Extended Bose–Hubbard model on the dice lattice at filling 1

Each site of the infinite dice lattice (a triangular array of A sites, with a B site in every triangle joined to its corners) holds any number of bosons, n = b†b. An A site (1/3 of all) has 6 neighbours, and a B site has 3 neighbours.
H = −Σ_⟨ij⟩ K_ij + ½ Σ_⟨ij⟩ n_i n_j + Σ u_i, with K_ij = b_i†b_j + h.c. and u = 4n(n − 1).
Bound e, the lowest energy per site at mean density ⟨n⟩ = 1.

Bounds and percentage ranges are rounded outwards (lower ends down, upper ends up). Gaps and other percentages come from the printed numbers.

Anderson's bound writes H as a sum of overlapping cluster Hamiltonians h, each at least its lowest level. A chemical potential handles the density: replacing u by v = u − 4n shifts e by −4. Each h conserves N = Σ n, so small N can be diagonalized (levels at or near the minimum are rounded down, to certified floors). For the tail of large N, h is bounded by a sum of one-site floors, since ±K_ij ≤ n_i + n_j, and n_i n_j ≥ 0.
A bond, from A to B, has h = −K₁₂ + ½n₁n₂ + (1/6)v₁ + (1/3)v₂. On |0, 2⟩, |1, 1⟩, |2, 0⟩ it is [0, −√2, 0; −√2, −3/2, −√2; 0, −√2, 0]. For N = 0…5 the lowest levels are 0, −2.054, −2.8861, −2.6, −1.215, 1.266. For whole n the floor is (2/3)n² − (7/3)n ≥ 3n − 32/3 on A and (4/3)n² − (11/3)n ≥ 3n − 8 on B, so h ≥ 3N − 56/3, which is at least −0.6667 from N = 6 on. So e ≥ 4 + 2 × (−2.8861) ≥ −1.773.

For the star of bonds around an A site, let h be u − 2.95n at the centre, plus the mean of 2u − 5.9n − 6K + 3n n_centre over its 6 neighbours. For N = 0…10 the lowest levels are 0, −4.606, −6.999, −8.751, −10.058, −10.979, −11.514, −11.605, −11.161, −10.204, −8.785, and none is below −6.938 from there to N = 15. For whole n the floor is 4n² − 12.95n ≥ 3.3n − 16.5 on the centre and (4/3)n² − (199/60)n ≥ 3.3n − 7.9 on each of 6 tips, so h ≥ 3.3N − 63.9, which is at least −11.1 from N = 16 on. The stars add up to H with u replaced by u − 2.95n, so e ≥ 2.95 + 1/3 × (−11.605) ≥ −0.919.

Trial states bound e from above. The best Gutzwiller product of one-site states that was found has probabilities P(0), P(1), … ≈ 0.221, 0.560, 0.199, 0.019, 0.001, <0.001, … with |⟨b⟩| = 0.94 on A, and 0.178, 0.661, 0.154, 0.007, <0.001, … with |⟨b⟩| = 0.85 on B. From its unrounded amplitudes, on-site energy 1.6363, neighbours' interaction 1.0093 and hopping −3.205 give e ≤ −0.559. Products of clusters of 2 and 1 sites, holding 1/6 of the bonds, give −0.581. Those of 4 sites, holding 5/12 of the bonds, give −0.616.

In the table, a cluster's bonds first have equal weights within a class, each with its share of its ends. Then each u, n, K_ij and n_i n_j gets its own weight. The chemical potential is optimized for every entry. Sectors up to the listed N (lower for a row's smaller clusters) are certified one by one, on symmetric states, which hold the lowest level by Perron–Frobenius. Gaps from the reweighted bounds to −0.616 are relative to T = 3.22, the size of the hopping energy in the cluster product.
clusters | sites | N ≤ | states in the largest sector | e ≥ (equal) | e ≥ (reweighted) | gap | seconds
bonds | 2 | 24 | 25 | −1.773 | −1.773 | 36% | 0.1
4-rings | 4 | 12 | 140 | −1.156 | −1.156 | 17% | 0.1
two 4-rings on one bond | 6 | 18 | 17017 | −1.004 | −0.964 | 11% | 7
stars | 7, 4 | 21 | 1844 | −0.971 | −0.919 | 9.4% | 1

Once averaged over the lattice's symmetries, a state has the same ⟨n⟩, ⟨u⟩ and ⟨K⟩ throughout each class, and reweighting exploits that. The optimum of the equally weighted stars has these uncertified averages:
part | averages | its best share of the class's u or K
α: 1 A site of degree 6 | ⟨n⟩ = 1.03, ⟨u⟩ = 2.13 | 0.99
β: 6 B sites of degree 1 | ⟨n⟩ = 1.00, ⟨u⟩ = 1.20 | 0.99
6 bonds α–β | ⟨K⟩ = 1.67 | 0.99
γ: 1 B site of degree 3 | ⟨n⟩ = 0.98, ⟨u⟩ = 1.38 | 0.01
δ: 3 A sites of degree 1 | ⟨n⟩ = 1.01, ⟨u⟩ = 1.53 | 0.01
3 bonds γ–δ | ⟨K⟩ = 1.70 | 0.01
After reweighting, and leaving out any cluster whose bonds get almost no weight, ⟨u⟩ = 2.00 on A sites, ⟨u⟩ = 1.21 on B sites and ⟨K⟩ = 1.65 on bonds. Leaving the weights of n, of u or of the bonds unoptimized gives −0.942, −0.959 or −0.951. With all weights free, also making equivalent sites agree on every P(n) up to n = 4 adds nothing visible. Thus −0.919 ≤ e ≤ −0.616, and the Gutzwiller bound is too high by 1.7% to 12% of T.

With the hopping scaled by s, using reweighted stars:
s | e ≥ | Gutzwiller e ≤ | its largest |⟨b⟩|
1/4 | 0.905 | 1.000 | 0
1/2 | 0.517 | 0.786 | 0.75
3/4 | −0.133 | 0.192 | 0.88
5/4 | −1.779 | −1.396 | 0.98
3/2 | −2.692 | −2.286 | 1.01
2 | −4.611 | −4.162 | 1.06
As e is concave in s, the true hopping energy at s = 1 is at least (−4.611 + 0.616)/1 = −3.995 and at most (−0.616 − 0.517)/0.5 = −2.266.